Moment hierarchy for the spin-1/2 XXZ model on the bond-decorated square-octagon lattice, J = (1, 1), Δ = 0.5

Spins 1/2 with Pauli matrices X, Y, Z sit on the infinite square-octagon lattice with an extra site on every bond. Its 2D cell has ten sites (A1 to A4, B1 to B4, C1, C2), and C1(0,1) is C1 shifted by (0,1) cells. Each cell's twelve bonds form two symmetry classes:
class 1, J₁ = 1: A1–B1, A1–B2, A2–B1, A2–B3, A3–B3, A3–B4, A4–B2, A4–B4 (making octagons)
class 2, J₂ = 1: A1–C1, A2–C2, A3–C1(0,1), A4–C2(1,0) (making three-site paths)
H = Σ J (XᵢXⱼ + YᵢYⱼ + Δ ZᵢZⱼ) counts each bond once, with Δ = 0.5. Bound the ground-state energy per site, e.

Bounds and proved ranges are rounded outwards (lower ends down, upper ends up), and a tiny safety margin can shift even round values. Gaps and percentages come from the printed numbers.

Let t₁, t₂ be the means of ⟨XX + YY⟩ over each class and z₁, z₂ those of ⟨ZZ⟩ over each class. Then e = 0.8 t₁ + 0.4 t₂ + 0.4 z₁ + 0.2 z₂. Averaged over spin rotations about z, a bond has ⟨XX⟩ = ⟨YY⟩ = t/2. One bond splits into blocks with ZZ = −1 and 1, with levels −2.5, 1.5, 0.5. Term by term, e ≥ −(6/5) × 2.5 = −3.0000.

Any state bounds e from above. These repeat a unit along the given cell vectors, perhaps with commuting or disjoint gates on top, so that interval arithmetic can evaluate them on the infinite lattice.
optimized unit | repeated by | e ≤
ten unentangled spins | (1,0) (0,1) | −1.2 + 10⁻⁶
ten spins with 12 commuting gates exp(−iθSᶻSᶻ), one a bond, in local axes | (1,0) (0,1) | −1.5665
one 10-site cluster | (1,0) (0,1) | −1.5445
one 11-site and one 9-site cluster joined by four 4-site gates | (1,0) (0,2) | −1.6062

The matrix ⟨P†Q⟩ over any list of operators is positive semidefinite in every state. A ground state averaged over symmetries keeps its energy, so entries can be equated under translations and 8 point operations, and many vanish or coincide by spin symmetries and time reversal. Optimizing over the remaining entries, or moments, is a semidefinite program, whose dual certificate is verified in interval arithmetic. Lists are centred on A1, B1 and C1, with 1 included, and reach is the sum of an operator's sites' distances from the centre, in bonds. For example, with A1, B1, C1, B2 as sites 0 to 3, the matrix's real part includes
P \ Q | X₀ | X₁ | X₂ | iZ₀Y₂ | iZ₀Y₃
X₀ | 1 | (1/2)t₁ | (1/2)t₂ | (1/2)t₂ | (1/2)t₁
X₁ | (1/2)t₁ | 1 | ⟨X₁X₂⟩ | 0 | 0
X₂ | (1/2)t₂ | ⟨X₁X₂⟩ | 1 | −z₂ | 0
iZ₀Y₂ | (1/2)t₂ | 0 | −z₂ | 1 | ⟨X₁X₂⟩
iZ₀Y₃ | (1/2)t₁ | 0 | 0 | ⟨X₁X₂⟩ | 1

rung | operators added (how many at each centre) | moments | e ≥ | relative gap to −1.6062 | uncertified t₁, t₂, z₁, z₂ | seconds
1 | X, Y, Z to reach 1 (12+9+9); H's own bond strings to reach 1 (9+6+6) | 12 | −1.8001 | 12% | −1.33, −1.33, −0.33, −0.33 | <0.1
2 | X, Y, Z to reach 5 (81+72+75); H's own bond strings to reach 7 (54+54+54) | 378 | −1.8001 | 12% | −1.33, −1.33, −0.33, −0.33 | 0.2
3 | other Pauli strings on bonds to reach 5 (72+60+60) | 518 | −1.7053 | 6.2% | −1.22, −1.21, −0.41, −0.41 | 0.4
4 | products of spins two steps apart to reach 2 (54+45+45) | 918 | −1.6772 | 4.4% | −1.20, −1.20, −0.40, −0.40 | 0.8
5 | three-spin products to reach 2 (81+27+27) | 1305 | −1.6592 | 3.3% | −1.19, −1.19, −0.38, −0.38 | 1
6 | X, Y, Z to reach 7 (150+138+135); H's own bond strings to reach 11 (108+108+108); other Pauli strings on bonds to reach 9 (162+144+156); products of spins two steps apart to reach 4 (108+99+99); three-spin products to reach 5 (162+189+189) | 4452 | −1.6418 | 2.2% | −1.18, −1.17, −0.38, −0.38 | 16
Three-spin products live on connected triples.

Starting from rung 5's −1.6592, each group of operators is either dropped or extended by one shell, and the extensions' gains were used to choose rung 6:
operators | e ≥ if dropped | next reach (how many) | moments | e ≥ if extended
X, Y, Z | −1.6833 | 6 (105+108+105) | 1599 | −1.6581
H's own bond strings | −1.6602 | 9 (81+72+78) | 1566 | −1.6586
other Pauli strings on bonds | −1.6732 | 7 (108+108+108) | 1547 | −1.6544
products of spins two steps apart | −1.6654 | 4 (108+99+99) | 1788 | −1.6578
three-spin products | −1.6772 | 3 (162+135+135) | 1500 | −1.6536
Dropping X, Y, Z costs most, 0.0241 or 45% of that rung's gap. Of the extensions that were run, that of three-spin products gains most, 0.0056 or 11% of that rung's gap.

Rung 6 raises the −3.0000 found by hand to −1.6418, with a separate certificate that isn't printed. So −1.6418 ≤ e ≤ −1.6062, which is 0.4062 to 0.4418 below the unentangled state's −1.2. Quantum Monte Carlo on 1000 sites at temperature 1/10 gives an uncertified −1.6146 ± 0.0005, 76% of the way from the lower bound to the upper. Minimizing and maximizing a mean under rung 5 and e ≤ −1.6062 bounds it too.
symmetry-averaged mean | rung 6, uncertified | best trial state | proved range
t₁ | −1.177 | −1.168 | −1.272 to −1.031
t₂ | −1.174 | −1.134 | −1.344 to −0.904
z₁ | −0.385 | −0.368 | not run
z₂ | −0.383 | −0.357 | −0.583 to −0.146
XX on A1–A2 (2 steps) | 0.327 | not run | 0.144 to 0.474
XX on A1–A3(0,−1) (2 steps) | 0.323 | not run | 0.055 to 0.513
XX on A1–B3 (3 steps) | −0.335 | not run | −0.502 to −0.034
XX on A1–C2 (3 steps) | −0.329 | not run | not run
XX on A1–A3 (4 steps) | 0.275 | not run | not run

At other values of Δ, rung 5 and a state with commuting gates, its repeating unit and angles chosen afresh for each row, give these bounds, beside the rung's uncertified means:
Δ | e ≥ | e ≤ | relative gap | t₁ | t₂ | z₁ | z₂ | XX on A1–A2
−0.1 | −1.4136 | −1.3532 | 4.5% | −1.21 | −1.21 | −0.30 | −0.30 | 0.42
0.1 | −1.4885 | −1.4187 | 4.9% | −1.21 | −1.21 | −0.33 | −0.33 | 0.39
0.3 | −1.5706 | −1.4904 | 5.4% | −1.20 | −1.20 | −0.36 | −0.36 | 0.36
0.7 | −1.7551 | −1.6460 | 6.6% | −1.17 | −1.17 | −0.42 | −0.42 | 0.30
0.9 | −1.8602 | −1.7279 | 7.7% | −1.13 | −1.13 | −0.47 | −0.47 | 0.27
1.3 | −2.1481 | −2.0466 | 5.0% | −0.88 | −0.88 | −0.70 | −0.70 | 0.14